A lower bound from overlapping impurity models for a 16-site piece of the square lattice in the Hubbard model

The sites, with one orbital each, lie on a square grid:

 1   2
 3   4   5   6   7
     8   9  10  11
    12  13  14
    15  16

The 22 nearest-neighbour bonds are 1–2, 3–4–5–6–7, 8–9–10–11, 12–13–14, 15–16, 1–3, 2–4, 4–8, 5–9, 6–10, 7–11, 8–12, 9–13, 10–14, 12–15 and 13–16. The Hamiltonian is H = −t Σ hᵢⱼ + U Σ nᵢ↑nᵢ↓, where hᵢⱼ = Σσ (c†ᵢσ cⱼσ + h.c.) hops along a bond. Here t = 1 and U = 3, so energies are in units of t.

We bound E₀, the lowest energy of this finite lattice model with 16 electrons, by writing H as small impurity models plus free electrons.

Bounds are rounded outwards (lower ones down, upper ones up). Gaps and their percentages come from the printed numbers.

The one-electron levels are ±3.079, ±2.198, ±2.136, ±1.256, ±1.052, ±0.662 and 0 (four times), so 16 free electrons leave an open shell, with four in the four orbitals at 0. The best determinant found, which breaks spin symmetry with |n↑ − n↓| up to 0.75, gives −11.240 and a matrix-product state of bond dimension 320 gives E₀ ≤ −12.276. The difference, 1.036, serves as the correlation energy.

Let P be the spin-summed density matrix of free electrons at a temperature τ. For τ = 0.5, the best of seven tried for single sites, the chemical potential is 0.00 and the occupations, each rounded from its full value, are over 1.99, 1.98, 1.97, 1.85, 1.78, 1.58, 1.00 (×4), 0.42, 0.22, 0.15, 0.03, 0.02 and under 0.01. In P, site i is tied to just one other orbital, its bath fᵢ ∝ Σ Pᵢⱼcⱼ over j ≠ i. Since 3n↑n↓ = 1.5(n − 1)² + 1.5(n − 1), we take from H, for each site, the two-orbital piece 1.5(nᵢ − 1)² − vΣσ(c†ᵢσfᵢσ + h.c.), with fᵢ normalized. What remains has no interaction, and the lowest energies of all the parts add up to a lower bound, although the fᵢ overlap. A piece's lowest energy is 0.75 − √(0.5625 + 4v²). Below, fᵢ is row i of 100P, rounded and without its smallest entries, for the first of the equivalent sites; v is tuned; and the slack is the piece's mean in the symmetry-averaged trial state less its bound.

sites | fᵢ ∝ | v | energy ≥ | slack
1 | 52c₂ + 52c₃ − 11c₅ − 11c₈ + 4c₁₀ + 4c₁₃ | 0.46 | −0.4370 | 0.121
2, 3 | 52c₁ + 40c₄ − 8c₉ + 4c₁₄ − 3c₆ − 3c₁₂ | 0.36 | −0.2897 | 0.127
4 | 40c₂ + 40c₃ + 40c₅ + 40c₈ − 9c₁₀ − 9c₁₃ | 0.51 | −0.5161 | 0.181
5, 8 | 49c₆ + 40c₄ + 39c₉ − 18c₁₁ − 13c₁₂ − 13c₁₄ − 11c₁ | 0.45 | −0.4216 | 0.123
6, 12 | 49c₅ + 47c₇ + 32c₁₀ − 13c₈ − 9c₁₃ + 6c₁₅ − 3c₂ − 3c₃ | 0.52 | −0.5323 | 0.149
7, 15 | 54c₁₁ + 47c₆ − 15c₉ − 12c₁₄ + 6c₁₂ + 3c₁₆ | 0.51 | −0.5161 | 0.126
9 | 39c₅ + 39c₈ + 34c₁₀ + 34c₁₃ − 15c₇ − 15c₁₅ − 8c₂ − 8c₃ | 0.46 | −0.4370 | 0.179
10, 13 | 47c₁₄ + 43c₁₁ + 34c₉ + 32c₆ − 9c₄ − 9c₁₂ − 8c₁₆ + 4c₁ | 0.55 | −0.5814 | 0.173
11, 16 | 54c₇ + 43c₁₀ − 18c₅ − 8c₁₃ + 3c₁₅ | 0.38 | −0.3178 | 0.113
14 | 47c₁₀ + 47c₁₃ − 13c₅ − 13c₈ − 12c₇ − 12c₁₅ + 4c₂ + 4c₃ | 0.48 | −0.4683 | 0.129

The 16 pieces add up to at least −7.1762. H's one-body matrix less theirs has eigenvalues e = ±1.848, ±1.018, ±0.880, ±0.262, ±0.012, ±0.001 and 0 (four times), and the remainder is Σ e(n − 1) over those orbitals. With 16 electrons Σ e(n − 1) is at least −8.042, so E₀ ≥ −8.042 − 7.1762 = −15.2182. The 16 pieces' slacks add up to 2.232, which is 76% of the 2.9422 between this and the upper bound.

With P unrounded, τ sets how far the baths reach. A piece can also be a bond with its baths (orthogonalized to it and each other), any one-body terms and tuned shares of U. Each bound is found and verified in about 0.1 s for sites and 0.8 s for bonds, and gaps are shares of the correlation energy.

τ | neighbours' share of Σ Pᵢⱼ², i ≠ j | E₀ ≥ from 16 sites | gap | E₀ ≥ from 22 bonds | gap
0.1 | 86% | −15.475 | 309% | −14.256 | 191%
0.2 | 87% | −15.418 | 303% | −14.202 | 186%
0.3 | 89% | −15.315 | 293% | −14.085 | 175%
0.5 | 93% | −15.198 | 282% | −13.847 | 152%
0.7 | 96% | −15.251 | 287% | −13.710 | 138%
1 | 98% | −15.456 | 307% | −13.648 | 132%
2 | 99.8% | −15.886 | 348% | −13.816 | 149%

Without baths, the bounds and gaps are −20.768 (820%) for sites, −18.907 (640%) for bonds, −17.001 (456%) for triples and −15.201 (282%) for connected sets of four. At best, −13.648 ≤ E₀ ≤ −12.276. At other U, the best of those temperatures give:

U | best determinant | E₀ ≤ | τ | E₀ ≥ from sites | gap | τ | E₀ ≥ from bonds | gap
1 | −17.161 | −17.311 | 0.2 | −18.686 | 917% | 0.3 | −18.165 | 569%
2 | −13.870 | −14.531 | 0.3 | −16.841 | 349% | 0.7 | −15.766 | 187%
4 | −9.288 | −10.493 | 0.7 | −13.780 | 273% | 1 | −11.923 | 119%
8 | −5.239 | −6.365 | 2 | −9.525 | 281% | 2 | −7.456 | 97%